Ising model on the square lattice, with J₁, J₂, J₃, J₄, J₅ and J₇

The infinite square lattice consists of the integer points (x, y), with metric R² = x² + y². Each site has a spin σ = ±1, and H = Σ J σᵢσⱼ, counting each pair once, with couplings labelled by symmetry class.

class | R² | example | pairs per site
1 | 1 | (0,0) to (1,0) | 2
2 | 2 | (0,0) to (1,1) | 2
3 | 4 | (0,0) to (2,0) | 2
4 | 5 | (0,0) to (2,1) | 4
5 | 8 | (0,0) to (2,2) | 2
7 | 10 | (0,0) to (3,1) | 4

Bound the ground-state energy per site, E₀, for (J₁, J₂, J₃, J₄, J₅, J₇) = (5, 1, 1, −1, 1, −1), (6, −2, 1, −1, −1, 1), (3, 1, 1, 2, 1, 1) and (4, 3, 2, 1, 1, −1).

With spatial averages C = ⟨σᵢσⱼ⟩, the energy per site is E = 2J₁C₁ + 2J₂C₂ + 2J₃C₃ + 4J₄C₄ + 2J₅C₅ + 4J₇C₇. An inequality that holds in every state of a small cluster can be averaged over all the cluster's symmetry images. That makes it a linear constraint on these moments in any configuration, periodic or not. Below, a, b, c, … are the values on a cluster's sites, in order, and brackets give the classes of their pairs. Each step adds a constraint that the last optimum violates, and minimizes E again. The steps were picked from a wider search, with the final certificate known.

For (5, 1, 1, −1, 1, −1), E = 10C₁ + 2C₂ + 2C₃ − 4C₄ + 2C₅ − 4C₇. Term by term, E ≥ −24 at the moments (C₁, C₂, C₃, C₄, C₅, C₇) = (−1, −1, −1, 1, −1, 1).
On the triangle a (0,0), b (1,0), c (3,1) [ab in class 1; bc in 4; ac in 7], ⟨(a+b−c)²⟩ = 3 + 2C₁ − 2C₄ − 2C₇ ≥ 1, as the sum is odd, so L₁ = 1 + C₁ − C₄ − C₇ ≥ 0. It was −2 at the last optimum; now linear programming gives E ≥ −16 at (−1, −1, −1, 1, −1, −1).
On the straight row a (0,0), b (1,0), c (2,0) [ab, bc in 1; ac in 3], (a+b+c)² ≥ 1 gives L₂ = 1 + 2C₁ + C₃ ≥ 0. It was −2; now E ≥ −12 at (−1, −1, 1, 1, −1, −1).
On (0,0), (1,0), (0,1) [ab, ac in 1; bc in 2], (a+b+c)² ≥ 1 gives L₃ = 1 + 2C₁ + C₂ ≥ 0. It was −2; now E ≥ −10 at (0, −1, −1, 1, −1, 0).
On (0,0), (2,0), (0,2) [ab, ac in 3; bc in 5], (a+b+c)² ≥ 1 gives L₄ = 1 + 2C₃ + C₅ ≥ 0. It was −2; now E ≥ −9 at (−1/2, 0, 0, 1, −1, −1/2).
The certificate is E + 9 = 4L₁ + L₂ + 2L₃ + (1/2)L₄ + (3/2)(1 + C₅), in which no term is negative. From above, a search of periodic cells suggests σ = −1 only where 2x + y ≡ 0, 1 mod 4 (4-site cell). Per cell 6 of 8, 4 of 8, 4 of 8, 4 of 16, 8 of 8 and 8 of 16 pairs are antiparallel, and the moments are (−1/2, 0, 0, 1/2, −1, 0), so E₀ = −9.
Relative to the ordering energy (a uniformly random configuration’s energy minus this one’s), 9, the gap went 167%, 78%, 33%, 11%, 0, and dropping one constraint reopens it to 78% (L₁), 11% (L₂), 33% (L₃) or 11% (L₄). The simpler choice of σ = −1 only where x + y ≡ 0 mod 2 (2-site √2×√2 cell) has moments (−1, 1, 1, −1, 1, 1), so the certificate's nonzero terms are L₄ = 4 and 1 + C₅ = 2, and it lies (1/2)·4 + (3/2)·2 = 5 above the lower bound.

For (6, −2, 1, −1, −1, 1), E = 12C₁ − 4C₂ + 2C₃ − 4C₄ − 2C₅ + 4C₇. With L₁ to L₄, E ≥ −24 at (−1, 1, 1, 1, 1, −1).
On (0,0), (1,0), (2,1) [ab in 1; bc in 2; ac in 4], (a+b−c)² ≥ 1 gives L₅ = 1 + C₁ − C₂ − C₄ ≥ 0. It was −2; now E ≥ −16 at (−1, 1, 1, −1, 1, −1).
On the sites of L₁, (a+b+c)² ≥ 1 gives L₆ = 1 + C₁ + C₄ + C₇ ≥ 0. It was −2; now E ≥ −14 at (−1/2, 0, 0, 1/2, 1, −1).
On (0,0), (3,1), (0,2) [ac in 3; ab, bc in 7], (a+b+c)² ≥ 1 gives L₇ = 1 + C₃ + 2C₇ ≥ 0. It was −1; now E ≥ −64/5 at (−3/5, 1/5, 1/5, 1/5, 1, −3/5).
On (1,0), (0,1), (3,2) [ab in 2; ac in 5; bc in 7], (b+c−a)² ≥ 1 gives L₈ = 1 − C₂ − C₅ + C₇ ≥ 0. It was −4/5; now E ≥ −56/5 at (−3/5, 1/5, 1/5, 1/5, 1/5, −3/5).
On a (0,0), b (1,0), c (0,1), d (2,1), e (−1,2) [ab, ac in 1; bc, bd, ce in 2; cd in 3; ad, ae in 4; be in 5; de in 7], ⟨(a+b+c−d−e)²⟩ = 5 + 4C₁ − 2C₂ − 2C₃ − 4C₄ − 2C₅ + 2C₇ ≥ 1, so L₉ = 2 + 2C₁ − C₂ − C₃ − 2C₄ − C₅ + C₇ ≥ 0. It was −4/5; now E ≥ −10 at (−1/2, 1/2, 0, 0, 0, −1/2).
The certificate is E + 10 = 3L₂ + 2L₅ + L₆ + (1/2)L₇ + (1/2)L₈ + (3/2)L₉. Take σ = −1 only where x − y ≡ 0, 1, 3, 6 mod 8 (8-site cell). Per cell 12 of 16, 4 of 16, 8 of 16, 16 of 32, 8 of 16 and 24 of 32 pairs are antiparallel, which matches the optimum, so E₀ = −10.
Relative to the ordering energy, 10, the gap went 140%, 60%, 40%, 28%, 12%, 0, and dropping one constraint reopens it to 26% (L₂), 11% (L₅), 20% (L₆), 6.7% (L₇), 6.7% (L₈) or 12% (L₉). For general couplings the multipliers are (J₁ + J₂ + 2J₃ − 2J₅ − 2J₇)/2 on L₂, 2J₅ − 2J₂ on L₅, (J₁ − J₂ − 2J₃ + 4J₄ + 2J₅ + 2J₇)/2 on L₆, (J₂ + 2J₃ + 2J₅ + 6J₇ − J₁ − 4J₄)/4 on L₇, (2J₃ + 4J₄ − J₁ − 3J₂ − 6J₅ − 2J₇)/4 on L₈ and (J₁ + 3J₂ − 2J₃ − 4J₄ − 2J₅ + 2J₇)/4 on L₉. Varying J₂ alone, the proof holds for −4 ≤ J₂ ≤ −4/3. Below −4 the structure is beaten by σ = −1 only where x + y ≡ 0 mod 2 (2-site √2×√2 cell), with moments (−1, 1, 1, −1, 1, 1).

For (3, 1, 1, 2, 1, 1), E = 6C₁ + 2C₂ + 2C₃ + 8C₄ + 2C₅ + 4C₇. With L₁ to L₉, E ≥ −12 at (0, −1, 0, −1, −1, 0).
On a (−1,−1), b (1,0), c (2,0), d (0,1), e (0,2) [bc, de in 1; bd in 2; ab, ad, be, cd in 4; ce in 5; ac, ae in 7], ⟨(a+b+c+d+e)²⟩ = 5 + 4C₁ + 2C₂ + 8C₄ + 2C₅ + 4C₇ ≥ 1, so L₁₀ = 2 + 2C₁ + C₂ + 4C₄ + C₅ + 2C₇ ≥ 0. It was −4; now E ≥ −6 at (0, −1, −1, −1, 1, 1).
On a (0,0), b (2,0), c (0,1), d (2,1), e (1,3) [ac, bd in 1; ab, cd in 3; ad, bc, ce, de in 4; ae, be in 7], ⟨(a+b+c+d+e)²⟩ = 5 + 4C₁ + 4C₃ + 8C₄ + 4C₇ ≥ 1, so L₁₁ = 1 + C₁ + C₃ + 2C₄ + C₇ ≥ 0. It was −1; now E ≥ −16/3 at (−1/3, −1/3, −1/3, −2/3, −1/3, 1).
On a (0,0), b (1,0), c (2,0), d (0,1), e (1,1), f (2,1), g (0,2), k (1,2), l (2,2) [ab, ad, bc, be, cf, de, dg, ef, ek, fl, gk, kl in 1; ae, bd, bf, ce, dk, eg, el, fk in 2; ac, ag, bk, cl, df, gl in 3; af, ak, bg, bl, cd, ck, dl, fg in 4; al, cg in 5], ⟨(a+b+c+d+e+f+g+k+l)²⟩ = 9 + 24C₁ + 16C₂ + 12C₃ + 16C₄ + 4C₅ ≥ 1, so L₁₂ = 2 + 6C₁ + 4C₂ + 3C₃ + 4C₄ + C₅ ≥ 0. It was −16/3; now E ≥ −36/7 at (−3/7, 3/7, −1/7, 0, −5/7, −3/7).
On (0,0), (1,1), (2,2) [ab, bc in 2; ac in 5], (a−b+c)² ≥ 1 gives L₁₃ = 1 − 2C₂ + C₅ ≥ 0. It was −4/7; now E ≥ −5 at (−1/2, 1/3, 0, 0, −1/3, −1/2).
On a (1,−1), b (0,0), c (1,0), d (2,0), e (−1,1), f (0,1), g (1,1), k (0,2), l (2,2) [ac, bc, bf, cd, cg, ef, fg, fk in 1; ab, ad, be, bg, cf, dg, ek, gk, gl in 2; ag, bd, bk, dl, eg, kl in 3; af, ce, ck, cl, df, fl in 4; ae, bl, dk in 5; ak, al, de, el in 7], ⟨(a+b+c+d+e+f−g+k+l)²⟩ = 9 + 8C₁ + 2C₂ + 4C₃ + 12C₄ + 6C₅ + 8C₇ ≥ 1, so L₁₄ = 4 + 4C₁ + C₂ + 2C₃ + 6C₄ + 3C₅ + 4C₇ ≥ 0. It was −2/3; now E ≥ −34/7 at (−4/7, 3/7, 1/7, −1/7, −1/7, −2/7).
The certificate is E + 34/7 = (19/21)L₆ + (5/6)L₁₀ + (4/7)L₁₁ + (1/3)L₁₂ + (4/21)L₁₃ + (3/14)L₁₄. Take σ = −1 only where 4x − y ≡ 0, 1, 3, 4, 6, 9, 12 mod 14 (14-site cell). Per cell 22 of 28, 8 of 28, 12 of 28, 32 of 56, 16 of 28 and 36 of 56 pairs are antiparallel, which matches the optimum, so E₀ = −34/7.
Relative to the ordering energy, 34/7, the gap went 147%, 24%, 9.8%, 5.9%, 2.9%, 0, and dropping one constraint reopens it to 0.32% (L₆), 33% (L₁₀), 9.1% (L₁₁), 9.8% (L₁₂) or 2.9% (L₁₄). Dropping just L₁₃ costs nothing. As C₄ = −1/7 − (4/7)L₆ + (1/2)L₁₀ + (3/7)L₁₁ + (1/7)L₁₃ − (3/14)L₁₄, any configuration within ε of E₀ has −1/7 − ε ≤ C₄ ≤ −1/7 + (3/4)ε.

For (4, 3, 2, 1, 1, −1), E = 8C₁ + 6C₂ + 4C₃ + 4C₄ + 2C₅ − 4C₇. With L₁ to L₁₄, E ≥ −42/5 at (3/10, −1, 0, 3/10, −1, 1).
On (0,0), (3,1), (1,3) [bc in 5; ab, ac in 7], (b+c−a)² ≥ 1 gives L₁₅ = 1 + C₅ − 2C₇ ≥ 0. It was −2; now E ≥ −36/5 at (2/5, −1, −1, 2/5, 1, 1).
On the sites of L₇, (a−b+c)² ≥ 1 gives L₁₆ = 1 + C₃ − 2C₇ ≥ 0. It was −2; now E ≥ −6 at (0, −1, 0, 1/2, 0, 1/2).
On a (0,−1), b (−1,0), c (0,0), d (2,1), e (1,2) [ac, bc in 1; ab, de in 2; cd, ce in 4; ad, be in 5; ae, bd in 7], ⟨(a+b+c−d−e)²⟩ = 5 + 4C₁ + 4C₂ − 4C₄ − 4C₅ − 4C₇ ≥ 1, so L₁₇ = 1 + C₁ + C₂ − C₄ − C₅ − C₇ ≥ 0. It was −1; now E ≥ −16/3 at (1/3, −1, −1/3, 1/3, −1/3, 1/3).
On the centred square a (0,−1), b (−1,0), c (0,0), d (1,0), e (0,1) [ac, bc, cd, ce in 1; ab, ad, be, de in 2; ae, bd in 3], ⟨(a+b+c+d+e)²⟩ = 5 + 8C₁ + 8C₂ + 4C₃ ≥ 1, so L₁₈ = 1 + 2C₁ + 2C₂ + C₃ ≥ 0. It was −2/3; now E ≥ −36/7 at (3/7, −1, 1/7, −2/7, 1/7, 4/7).
On (0,0), (2,1), (1,2) [bc in 2; ab, ac in 4], (a+b+c)² ≥ 1 gives L₁₉ = 1 + C₂ + 2C₄ ≥ 0. It was −4/7; now E ≥ −76/15 at (1/5, −11/15, 1/15, −2/15, 1/15, 8/15).
On the sites of L₈, (a+b−c)² ≥ 1 gives L₂₀ = 1 + C₂ − C₅ − C₇ ≥ 0. It was −1/3; now E ≥ −5 at (0, −1/2, 0, 0, 0, 1/2).
The certificate is E + 5 = (11/10)L₁₂ + (3/2)L₁₅ + (1/5)L₁₆ + (2/5)L₁₇ + (1/2)L₁₈ + (1/5)L₂₀. Take σ = −1 only where 3x − y ≡ 0, 1, 2, 3 mod 8 (8-site cell). Per cell 8 of 16, 12 of 16, 8 of 16, 16 of 32, 8 of 16 and 8 of 32 pairs are antiparallel, which matches the optimum, so E₀ = −5.
Relative to the ordering energy, 5, the gap went 68%, 44%, 20%, 6.7%, 2.9%, 1.3%, 0, and dropping one constraint reopens it to 60% (L₁₂), 60% (L₁₅), 2.9% (L₁₆), 3.3% (L₁₇), 6.7% (L₁₈) or 1.3% (L₂₀). For general couplings the multipliers are (4J₁ − 3J₂ − 2J₃ + 8J₄ − 2J₅ − 2J₇)/10 on L₁₂, (J₂ − 2J₃ + 2J₅ − 2J₇)/2 on L₁₅, (8J₃ − J₁ − 3J₂ − 2J₄ − 2J₅ − 2J₇)/5 on L₁₆, (8J₁ − 6J₂ − 4J₃ − 4J₄ − 4J₅ − 4J₇)/5 on L₁₇, (3J₂ + 2J₃ + 2J₅ + 2J₇ − 2J₁ − 4J₄)/2 on L₁₈ and (7J₂ + 8J₄ − 6J₁ − 2J₃ − 2J₅ − 2J₇)/5 on L₂₀. Varying J₂ alone, the proof holds for 20/7 ≤ J₂ ≤ 10/3.

The searches whose results were kept took 0.08 s, with candidate clusters and inequalities already listed.